Weighted clusters for a compass–Γ-type model on the triangle-decorated square lattice, K = (−1, −1), Γ = −0.3

Spins 1/2 with Pauli matrices σ = (X, Y, Z) sit on the infinite square lattice with an extra site joined to both ends of every bond. Its 2D cell has three sites (A, B1, B2), and A(1,0) is A shifted by (1,0) cells. Each cell's six bonds form two symmetry classes:
class 1, K₁ = −1: x-bonds A–A(1,0), A–A(0,1) (original bonds, making a connected net)
class 2, K₂ = −1: y-bonds A–B1, A–B2(0,−1); z-bonds A–B1(−1,0), A–B2 (making a connected net)
H = Σ K σᵞᵢσᵞⱼ + Γ Σ (σᵅᵢσᵝⱼ + σᵝᵢσᵅⱼ) counts each bond once, with Γ = −0.3. Here γ is the bond's own axis, and α and β are the other two. Bound the ground-state energy per site, e.

Bounds are rounded outwards (lower ones down, upper ones up). Unless stated otherwise, gaps and percentages come from the printed numbers.

Let k₁, k₂ be the means of ⟨σᵞσᵞ⟩ over each class and g₁, g₂ those of ⟨σᵅσᵝ + σᵝσᵅ⟩ over each class. Then e = −(2/3)k₁ − (4/3)k₂ − 0.2 g₁ − 0.4 g₂. A symmetry that permutes the bonds' axes permutes X, Y and Z with them, by a rotation that includes time reversal if the permutation is odd. One bond is diagonal in Bell states, with levels 1, 1, −0.4, −1.6. Term by term, e ≥ −2 × 1.6 = −3.2000.

Any state bounds e from above. These repeat a unit along the given cell vectors, perhaps with commuting or disjoint gates on top, so that interval arithmetic can evaluate them on the infinite lattice.
optimized unit | repeated by | e ≤
three unentangled spins | (1,0) (0,1) | −1.1483
three spins with 6 commuting gates exp(−iθSᶻSᶻ), one a bond, in local axes | (1,0) (0,1) | −1.2751
one 12-site cluster | (2,0) (0,2) | −1.2728
one 15-site cluster joined by three 4-site gates | (2,−1) (1,2) | −1.3165

For Anderson's cluster bound, spread one cell's total couplings, −2 for k₁, −4 for k₂, −0.6 for g₁ and −1.2 for g₂, over the matching terms in a cluster, to make an operator W. Averaged over its symmetry copies, ⟨W⟩ = 3e in the ground state, so e ≥ λ/3 for its lowest eigenvalue λ. The weights can be tuned, and other terms added with weights that cancel over equivalent places, since neither changes that average. These are five of 38 clusters tried with tuned weights, each the best trade-off of bound and simplicity in its size range, except IV, picked as a weaker contrast:
I, A with four of its eight neighbours: A, B1(−1,0), A(−1,0), B1, A(1,0)
II, a class-2 bond with five of its seven neighbours: A, B1, A(1,0), B1(−1,0), A(−1,0), B2(0,−1), B2
III, A with seven of its eight neighbours: A, B1(−1,0), A(−1,0), B1, A(1,0), B2(0,−1), A(0,−1), B2
IV, a class-1 square with four of its 20 neighbours: A, A(1,0), A(1,1), A(0,1), B1(−1,0), B2(0,−1), B1(1,1), B2(1,1)
V, A with its eight neighbours and two further sites: A, A(1,0), A(−1,0), A(0,1), A(0,−1), A(1,1), A(−1,−1), B1, B2, B1(−1,0), B2(0,−1)

The table has certified lower bounds on e, with the number of free weights in brackets. The gap is from a row's best bound to the best trial state's energy, relative to that energy's magnitude, 1.3165.
cluster | sites | bonds by class | equal weights | tuned weights | added pair terms | added four-site terms | gap | seconds
I | 5 | 2+4 | −1.6424 | −1.5841 (2) | −1.5548 (13) | none free | 18% | 0.1
II | 7 | 2+6 | −1.5498 | −1.4456 (4) | −1.3948 (35) | not run | 5.9% | 0.7
III | 8 | 3+7 | −1.5808 | −1.4161 (16) | −1.3568 (184) | not run | 3.1% | 19
IV | 8 | 4+4 | −1.7301 | none free | −1.7301 (3) | not run | 31% | <0.1
V | 11 | 8+8 | −1.6109 | −1.3978 (4) | −1.3358 (42) | not run | 1.5% | 17
On V, tuned weights close 72% of the gap from −1.6109 and added pair terms 21%. The 7 sites of II beat the 8 of IV by 0.3353.

Number the sites of V from 1 to 11. Each row's terms share its weight evenly.
for | terms | equal weight | mean in a ground state of that W | tuned weight
k₁ | 1–2, 1–3, 1–4, 1–5 | −1 | 0.329 | −1.98
k₁ | 2–6, 3–7, 4–6, 5–7 | −1 | 0.615 | −0.02
k₂ | 1–8, 1–9, 1–10, 1–11 | −2 | 0.449 | −3.25
k₂ | 2–8, 3–10, 4–9, 5–11 | −2 | 0.707 | −0.75
g₁ | 1–2, 1–3, 1–4, 1–5 | −0.3 | 0.341 | −0.57
g₁ | 2–6, 3–7, 4–6, 5–7 | −0.3 | 0.606 | −0.03
g₂ | 1–8, 1–9, 1–10, 1–11 | −0.6 | 0.665 | −1.03
g₂ | 2–8, 3–10, 4–9, 5–11 | −0.6 | 1.492 | −0.17
Equal weights let k₂ be 0.449 on 1–8 but 0.707 on the equivalent 2–8. Tuning gives these two terms the weights −0.81 and −0.19, and both means become 0.445 in a mixture of the tuned W's lowest states. With these rounded weights, interval Cholesky factorization proves W ≥ −4.1934, so e ≥ −1.3978.

That optimum still tells apart operators that the lattice makes equivalent. Added terms equalize the sets (a), (b) and (c) in turn, each the best of up to four tried, using seven of the 38 further free weights.
set | added terms | mean just before its turn | weight
(a) | X₁X₆, X₁X₇ | 0.406 | −0.3
(a) | X₃X₄, X₂X₅ | 0.660 | 0.3
(b) | X₁Y₆, X₁Y₇, X₁Z₆, X₁Z₇ | 0.277 | −0.265
(b) | Y₁X₆, Z₁X₆, Y₁X₇, Z₁X₇ | 0.226 | −0.227
(b) | X₂Y₅, X₃Z₄, Z₃X₄, Y₂X₅ | 0.238 | 0.127
(b) | X₂Z₅, X₃Y₄, Y₃X₄, Z₂X₅ | 0.434 | 0.365
(c) | X₁Y₂, X₁Y₅, X₁Z₃, X₁Z₄ | 0.192 | −0.289
(c) | Z₁X₂, Y₁X₃, Y₁X₄, Z₁X₅ | 0.177 | −0.088
(c) | X₂Z₆, X₃Y₇, X₄Y₆, X₅Z₇ | 0.290 | 0.204
(c) | Y₂X₆, Z₄X₆, Y₅X₇, Z₃X₇ | 0.292 | 0.173
The eight earlier weights are now −2.236, 0.236, −3.359, −0.641, −0.553, −0.047, −1.093, −0.107. With this rounding, W ≥ −4.0792, so e ≥ −1.3598, a gain of 0.038. With unrounded weights, the three steps bring 43.4%, 30.4% and 26.2% of the gain. The table's −1.3358 comes from a separate certificate, with all 42 free weights tuned to seven decimals.

The best lower bound is the table's entry for V with added pair terms, whose certificate isn't printed. So −1.3358 ≤ e ≤ −1.3165, which is 0.1682 to 0.1875 below the unentangled state's −1.1483. Diagonalizing 15 sites with periods (2,−1) (1,2) gives an uncertified −1.3243.
uncertified mean | optimum of cluster V | best trial state | difference × coefficient in e
k₁ | 0.5021 | 0.5266 | −0.0163
k₂ | 0.4272 | 0.4000 | 0.0363
g₁ | 0.4607 | 0.4349 | 0.0052
g₂ | 0.8483 | 0.8629 | −0.0058
The last column adds up to 0.0194, which differs from cluster V's gap of 0.0193 owing to rounding.

Retuning cluster III, without added terms, at other values of Γ gives these bounds, beside its uncertified means:
Γ | e ≥ | k₁ | k₂ | g₁ | g₂
−0.9 | −2.4038 | 0.37 | 0.45 | 0.77 | 0.91
−0.7 | −2.0630 | 0.43 | 0.45 | 0.70 | 0.91
−0.5 | −1.7321 | 0.49 | 0.44 | 0.62 | 0.91
−0.1 | −1.1327 | 0.58 | 0.47 | 0.32 | 0.76
0.1 | −1.1238 | 0.60 | 0.46 | −0.20 | −0.71
0.5 | −1.6450 | 0.62 | 0.40 | −0.35 | −0.88
Used as a trial state at another Γ, the original ground state has energy e + ((2/3)g₁ + (4/3)g₂)(Γ + 0.3), which can't be below that row's bound. Since e ≤ −1.3165, Γ = −0.1 gives (2/3)g₁ + (4/3)g₂ ≥ (−1.1327 + 1.3165)/0.2 ≥ 0.919 and Γ = −0.9 gives (2/3)g₁ + (4/3)g₂ ≤ (−2.4038 + 1.3165)/(−0.6) ≤ 1.813.